Exactly solvable pieces for the spin-3/2 Heisenberg model on a modulated body-centred cubic lattice, J = (1, 1/2)

Spins 3/2 sit on an infinite body-centred cubic lattice with a periodic pattern of couplings. Its 3D cell has three sites (A1, A2, B), and A2(−1,0,0) is A2 shifted by (−1,0,0) cells. Each cell's twelve bonds form two symmetry classes:
class 1, J₁ = 1: A1–A2, A1–A2(−1,0,0), A1–A2(0,−1,0), A1–A2(−1,−1,0) (making sheets)
class 2, J₂ = 1/2: A1–B, A1–B(−1,0,0), A1–B(0,1,0), A1–B(−1,1,0), A2–B(0,0,1), A2–B(−1,0,1), A2–B(0,1,1), A2–B(−1,1,1) (making sheets)
H = Σ J Sᵢ·Sⱼ counts each bond once, with ħ = 1. Bound the ground-state energy per site, e.

Decimal bounds are rounded outwards (lower ones down, upper ones up). Gaps and percentages come from the printed numbers.

Let cₖ be the mean of ⟨S·S⟩ over class k. The classes have 4/3 and 8/3 bonds per site, so e = (4/3)c₁ + (4/3)c₂. An operator inequality on a small piece, averaged over its symmetry copies, constrains c₁ and c₂ in any state. Minimizing e under such constraints gives a lower bound. A piece's sites are numbered as listed, and a sum of spins shares its letter with its quantum number.

Single bonds allow −15/4 ≤ c₁, c₂ ≤ 9/4, so e ≥ −10, with the optimum c = (−15/4, −15/4).

Stars.
(a) On the eight-arm star {A1, A2, B, A2(−1,0,0), A2(0,−1,0), B(−1,0,0), B(0,1,0), A2(−1,−1,0), B(−1,1,0)}, K = S₂+…+S₉ and T = S₁+K give S₁·K = (1/2)T(T+1) − (1/2)K(K+1) − 15/8, with minimum −39/2 at (K, T) = (12, 21/2) (next −18 at (11, 19/2), then −33/2 at (10, 17/2)). Its bonds 1–2, 1–4, 1–5, 1–8 (class 1) and 1–3, 1–6, 1–7, 1–9 (class 2) give 4c₁ + 4c₂ ≥ −39/2, which the last optimum's −30 violates.
By (a), e = (1/3)(4c₁ + 4c₂) ≥ −13/2, now at c = (−39/16, −39/16).

Complete multipartite pieces.
(b) On the complete bipartite graph of 2 + 4 sites {A1, A1(1,0,0), A2, B, A2(0,−1,0), B(0,1,0)}, K = S₁+S₂, L = S₃+S₄+S₅+S₆ and T = K+L give K·L = (1/2)T(T+1) − (1/2)L(L+1) − (1/2)K(K+1), with minimum −21 at (K, L, T) = (3, 6, 3) (next −18 at (3, 5, 2)). Its bonds 1–3, 1–5, 2–3, 2–5 (class 1) and 1–4, 1–6, 2–4, 2–6 (class 2) give 4c₁ + 4c₂ ≥ −21, which the last optimum's −39/2 satisfies.
They gain nothing, as c = (−39/16, −39/16) still satisfies all 5 inequalities kept for these pieces. The others aren't listed here.

Trial states give upper bounds.
Put A2 and B down and A1 up, reversing with each step along the third axis. Then 4 of 4 and 8 of 8 bonds are antiparallel, so c = (−9/4, −9/4) and e ≤ −6.
On each antiparallel bond, with i up and j down, now apply exp(−2iθ SˣᵢSʸⱼ), and write s = sin θ, u = cos θ. These gates commute, and a partner of spin S shortens a site's mean spin by u^(2S). Summing 2S over a site's partners gives m = 24. With g = uᵐ⁻¹, a gated bond's ⟨S·S⟩ is multiplied by gᵢgⱼ + s(gᵢ + gⱼ):
  c₁ = −(9/4)u⁴⁶ − (9/2)su²³
  c₂ = −(9/4)u⁴⁶ − (9/2)su²³
At s = 0.04, c ≈ (−2.34536, −2.34536) and e ≤ −6.2542.

Each row keeps the pieces above it, except in the last column. Gaps run from the exact fractions above to the −6.2542 of the gated state, relative to its magnitude.
pieces added | inequalities kept for these pieces (the strongest for each left side) | e ≥ | gap | e ≥ from these and single bonds
single bonds | 4 | −10.0000 | 60% | −10.0000
stars | 7 | −6.5000 | 3.9% | −6.5000
complete multipartite pieces | 5 | −6.5000 | 3.9% | −7.0000
The last column also rests on:
  for complete multipartite pieces, e = (1/3)(4c₁ + 4c₂) ≥ −7
Of the inequalities kept in all rows together, ten aren't printed above, as no bound in the table needs them.

So −6.5000 ≤ e ≤ −6.2542. With e ≤ −6.2542, the inequalities above force c₁ ≤ −0.940; c₂ ≤ −0.940.

Varying J₂ alone also uses:
  4c₁ ≥ −21/2, from equal weights on the four-arm star {A1, A2, A2(−1,0,0), A2(0,−1,0), A2(−1,−1,0)}
  8c₂ ≥ −39/2, from equal weights on the eight-arm star {B, A1, A1(1,0,0), A1(0,−1,0), A2(0,0,−1), A1(1,−1,0), A2(1,0,−1), A2(0,−1,−1), A2(1,−1,−1)}
The bound is then a broken line:
J₂ | optimal c | e ≥
0 to 1/2 | (−21/8, −9/4) | −7/2 − 6J₂
1/2 to 2 | (−39/16, −39/16) | −13/4 − (13/2)J₂